Band minimum with Rashba spin–orbit coupling and a Zeeman term, in a hexagonal lattice with plane group p3

A spin-½ particle in the infinite plane has H = p² + p₁σy − p₂σx + 0.4 σz + V, where p₁ and p₂ are the components of −i∇ along ∇x and across it (on the side of ∇y), and

V = 0.4 C₁ − 0.1 C₂
C₁ = sin x − sin y − sin(x − y)
C₂ = cos(3x − y) + cos(2x − 3y) + cos(x + 2y)

The coordinates are the phases bᵢ·r of the cell's reciprocal basis, so ∇² = ∂x² + ∂x∂y + ∂y², with energies in units of ħ²b₁²/2m. Reciprocal vectors G = (h, j) have integer entries, and |G|² = h² + hj + j². Bound its least energy E₁ over all Bloch vectors.

Bounds are rounded outwards (lower ones down, upper ones up), and squared distances are rounded up. Percentages come from the printed numbers.

Term by term V ≥ −(0.4×3 + 0.1×3) = −1.5, and subdividing the cell proves V ≥ v = −0.957. First bound E₀, the least energy of p² + V, whose eigenfunction is positive and so fully symmetric.

function | t = p² | mean square
f₁ = 1 | 0 | 1
f₂ = cos x + cos y + cos(x − y) | 1 | 3/2
f₃ = sin x − sin y − sin(x − y) | 1 | 3/2
f₄ = cos(2x − y) + cos(x − 2y) + cos(x + y) | 3 | 3/2
f₅ = sin(2x − y) − sin(x − 2y) − sin(x + y) | 3 | 3/2
f₆ = cos 2x + cos 2y + cos(2x − 2y) | 4 | 3/2
f₇ = sin 2x − sin 2y − sin(2x − 2y) | 4 | 3/2
f₈ = cos(3x − y) + cos(2x − 3y) + cos(x + 2y) | 7 | 3/2
f₉ = sin(3x − 2y) − sin(2x + y) − sin(x − 3y) | 7 | 3/2
f₁₀ = sin 3x − sin 3y − sin(3x − 3y) | 9 | 3/2
f₁₁ = sin(4x − 2y) − sin(2x − 4y) − sin(2x + 2y) | 12 | 3/2
f₁₂ = sin(4x − y) − sin(3x − 4y) − sin(x + 3y) | 13 | 3/2

C₁f₁ = f₃
C₂f₁ = f₈
Vf₁ = 0.4 f₃ − 0.1 f₈
C₁f₃ = (3/2) f₁ − f₂ + f₄ − (1/2) f₆
C₂f₃ = −(1/2) f₅ + (1/2) f₇ + (1/2) f₉ − (1/2) f₁₀ − (1/2) f₁₁ + (1/2) f₁₂
Vf₃ = 0.6 f₁ − 0.4 f₂ + 0.4 f₄ + 0.05 f₅ − 0.2 f₆ − 0.05 f₇ − 0.05 f₉ + 0.05 f₁₀ + 0.05 f₁₁ − 0.05 f₁₂

Orthogonal to f₁ and f₃, p² + V ≥ t + v ≥ 1 − 0.957 = 0.043. So E = −0.312 is a lower bound if the Schur complement of p² + V − E on f₁ and f₃ is nonnegative. Each other function lowers that by at most the product of its couplings over t + v − E, which leaves [[a, b], [b, c]], with
a = 0.312 − 0.015/6.355 ≥ 0.3096
c = 1.968 − 0.24/0.355 − 0.24375/2.355 − 0.06375/3.355 − 0.00375/6.355 − 0.00375/8.355 − 0.00375/11.355 − 0.00375/12.355 ≥ 1.1677
b = 0.6
As a > 0 and ac ≥ b², E₀ ≥ −0.312. From above, f₁ + u f₃ has energy (1.2 u + 1.5 u²)/(1 + 1.5 u²), and u = −0.33 gives E₀ ≤ −0.199. More functions give −0.2322 ≤ E₀ ≤ −0.2321.

Without V the least energy is min [p² − √(p² + 0.16)] = −0.41, so E₁ ≥ −1.367. Multiplying the minimizing spinor plane wave by that eigenfunction gives E₁ ≤ E₀ − 0.41 ≤ −0.642. Completing squares, H = (p₁ + 0.5σy)² + (p₂ − 0.5σx)² − 0.5 + 0.4σz + V. A gauge field, even a matrix one, can't bring the kinetic energy below that of the spinor's modulus, so this diamagnetic inequality gives E₁ ≥ E₀ − 0.5 − 0.4 ≥ −1.133. Or give a share s of p² to the spin terms and the rest to V, and add the two parts' least energies. These rows include the best of s = 0.1, 0.2, …, 0.9:

s | spin part ≥ | lattice part ≥ | E₁ ≥
0.4 | −0.689 | −0.351 | −1.040
0.6 | −0.513 | −0.451 | −0.964
0.8 | −0.441 | −0.596 | −1.037

V's symmetries, with the spin turned to match, leave 1/3 of the zone, a polygon with corners Γ = (0, 0), M′ = (1/2, −1/2), M = (0, 1/2), K′ = (2/3, −1/3) and K = (1/3, 1/3). Keep 146 spinor waves, and use H ≥ p² − |p| − 1.357 on the rest, with |p| ≥ |G| − max |k|, in a Schur complement at energy 0.4, to get a lower matrix. Cut the domain into cells, and let μ be the lower matrix's least eigenvalue at k, which is at most the lowest band there. For any point c, μ − |k − c|² is concave in k, so its least value at the corners bounds the whole cell. With rounded entries, eight triangles give E₁ ≥ −0.874:

corners | μ there | c | squared distance to c | least difference
Γ, M, (1/6, 1/6) | −0.796, −0.814, −0.805 | (0, 0.27) | 0.073, 0.053, 0.022 | −0.869
Γ, (1/3, −1/6), (1/6, 1/6) | −0.796, −0.808, −0.805 | (0.19, −0.01) | 0.035, 0.023, 0.028 | −0.833
Γ, M′, (1/3, −1/6) | −0.796, −0.814, −0.808 | (0.27, −0.27) | 0.073, 0.053, 0.022 | −0.869
(1/6, 1/6), M, K | −0.805, −0.814, −0.811 | (0.16, 0.35) | 0.033, 0.025, 0.028 | −0.839
(1/6, 1/6), (1/3, −1/6), K | −0.805, −0.808, −0.811 | (0.33, 0.09) | 0.021, 0.066, 0.061 | −0.874
(1/3, −1/6), M′, K′ | −0.808, −0.814, −0.820 | (0.52, −0.35) | 0.035, 0.026, 0.025 | −0.845
(1/3, −1/6), (1/2, 0), K | −0.808, −0.814, −0.811 | (0.33, 0.09) | 0.066, 0.022, 0.061 | −0.874
(1/3, −1/6), K′, (1/2, 0) | −0.808, −0.820, −0.814 | (0.52, −0.18) | 0.033, 0.023, 0.030 | −0.844

Ritz's value at K′ gives E₁ ≤ −0.819288. The slack is the distance to the best upper bound, as a share of E₀ − E₁ ≈ 0.587. Now bisect the worst cell repeatedly, each half keeping its parent's bound if that is better. Here the corner values and distances aren't rounded.

method | E₁ ≥ | slack | time
diamagnetic | −1.133 | 53% | –
sharing, s = 0.6 | −0.964 | 25% | –
three triangles | −0.920 | 17% | 49 ms
eight triangles | −0.872 | 9.0% | 0.2 s
30 triangles | −0.8290 | 1.7% | 0.8 s
120 triangles | −0.819304 | 0.0027% | 3.2 s

So −0.819304 ≤ E₁ ≤ −0.819288. At Γ the band is at least −0.796, so the minimum isn't there. The spin terms gain between 1.43 and 1.44 times what they do without V. At other couplings:

spin–orbit terms times | E₀ − E₁ | without V | a near-best k
0.5 | [0.430, 0.431] | 0.400 | (0, 0)
1 | [0.587, 0.588] | 0.410 | (0.67, −0.33)
1.5 | [0.888, 0.890] | 0.634 | (0.67, −0.33)